A bulk donor with uniaxial chiral spin–orbit coupling, in a Zeeman field

In effective atomic units, H = ½p² + 0.2(σ_xp_x + σ_yp_y) + σ_zp_z − 0.2σ_z − 1/r, with Pauli matrices σ. Enclose E, the second level with J_z = L_z + σ_z/2 = 1/2, in the 3D continuum.

Bounds are rounded outwards (lower ones down, upper ones up). Gaps and percentages come from the printed numbers.

Without the attraction, H₀ has the lowest band ½p² − √((0.2p_x)² + (0.2p_y)² + (p_z − 0.2)²). At its minimum the spin lies along the field, and the energy is E₀ = −1²/2 − 0.2 = −0.7.

Giving 0.165p² to the attraction puts its second level in this sector, n = 2, at −0.125/0.33. Then the band of H₀ − 0.165p² starts at −1²/1.34 − 0.2 = −317/335. Together, E ≥ −1.3251.

To prove E ≥ ε, show that H − ε has at most one negative eigenvalue. For a share t of the kinetic energy, write H − ε = [t(p² + λ²)/2 − 1/r] + W. The bracket is diagonal in the Sturmians, which are Coulomb functions with the common exponent λ and ⟨1/r⟩ = 1, here times i^ℓ. Its entries are tλn − 1, with n = radial nodes + ℓ + 1, so only the first few are negative. If W ≥ 0, then W ≥ WP(PWP)⁻¹PW for any projector P (Aronszajn), and with P on a few Sturmians that leaves a finite matrix.

Now P takes all Sturmians with n ≤ N. The upper bound is Rayleigh–Ritz's in the same shells, with its own λ, and both are checked in interval arithmetic.
N | functions | λ | t | lower | upper | gap/binding | seconds, given λ
2 | 4 | 1.4 | 0.26 | −1.14 | −0.32 | 6.4 | 0.01
3 | 9 | 1.2 | 0.24 | −1.04 | −0.55 | 3.8 | 0.01
5 | 25 | 1.2 | 0.17 | −0.925 | −0.745 | 1.4 | 0.01
7 | 49 | 1.2 | 0.13 | −0.876 | −0.800 | 0.59 | 0.01
10 | 100 | 1.2 | 0.107 | −0.8380 | −0.8221 | 0.12 | 0.03
14 | 196 | 1.2 | 0.1 | −0.82905 | −0.82752 | 0.012 | 0.04
20 | 400 | 1.2 | 0.1 | −0.8282115 | −0.8281937 | 1.4e-4 | 0.2
25 | 625 | 1.2 | 0.1 | −0.82820297 | −0.82820263 | 2.7e-6 | 0.5
The binding energy obeys 0.12820263 ≤ E₀ − E ≤ 0.12820297, and relative gaps use its lower end. The earlier lower bound falls short of the best upper one by 388% (shared kinetic energy).

Keeping only the lowest angular momenta, at N = 14 and the same λ, with t searched afresh:
max ℓ | its weight in ψ at N = 25 (uncertified) | lower | upper
0 | 0.0757 | −1.37 | −0.32
1 | 0.0475 | −1.14 | −0.59
2 | 0.0986 | −1.02 | −0.72
3 | 0.1650 | −0.94 | −0.775
4 | 0.1804 | −0.897 | −0.801

The best Ritz function's moments (uncertified) are ⟨1/r⟩ ≈ 0.257, ⟨r⟩ ≈ 5.69, ⟨σ_xp_x + σ_yp_y⟩ ≈ −0.0331, ⟨σ_zp_z⟩ ≈ −0.995 and ⟨σ_z⟩ ≈ 0.995.

Other levels, bounded the same way:
sector | level | lower | upper | level − E ≥ | ≤
J_z = −1/2 | 1 | −0.83566 | −0.83564 | −0.00746 | −0.00743
J_z = 3/2 | 1 | −0.82839 | −0.82838 | −0.00019 | −0.00017
J_z = 1/2 | 1 | −1.20954 | −1.20953 | −0.38134 | −0.38132

Varying the Zeeman field:
Zeeman field | E₀ | binding at least | at most
0 | −0.5 | 0.13568 | 0.13570
0.1 | −0.6 | 0.12879 | 0.12881
0.2 | −0.7 | 0.12820 | 0.12821
0.4 | −0.9 | 0.12753 | 0.12756
0.8 | −1.3 | 0.12685 | 0.12688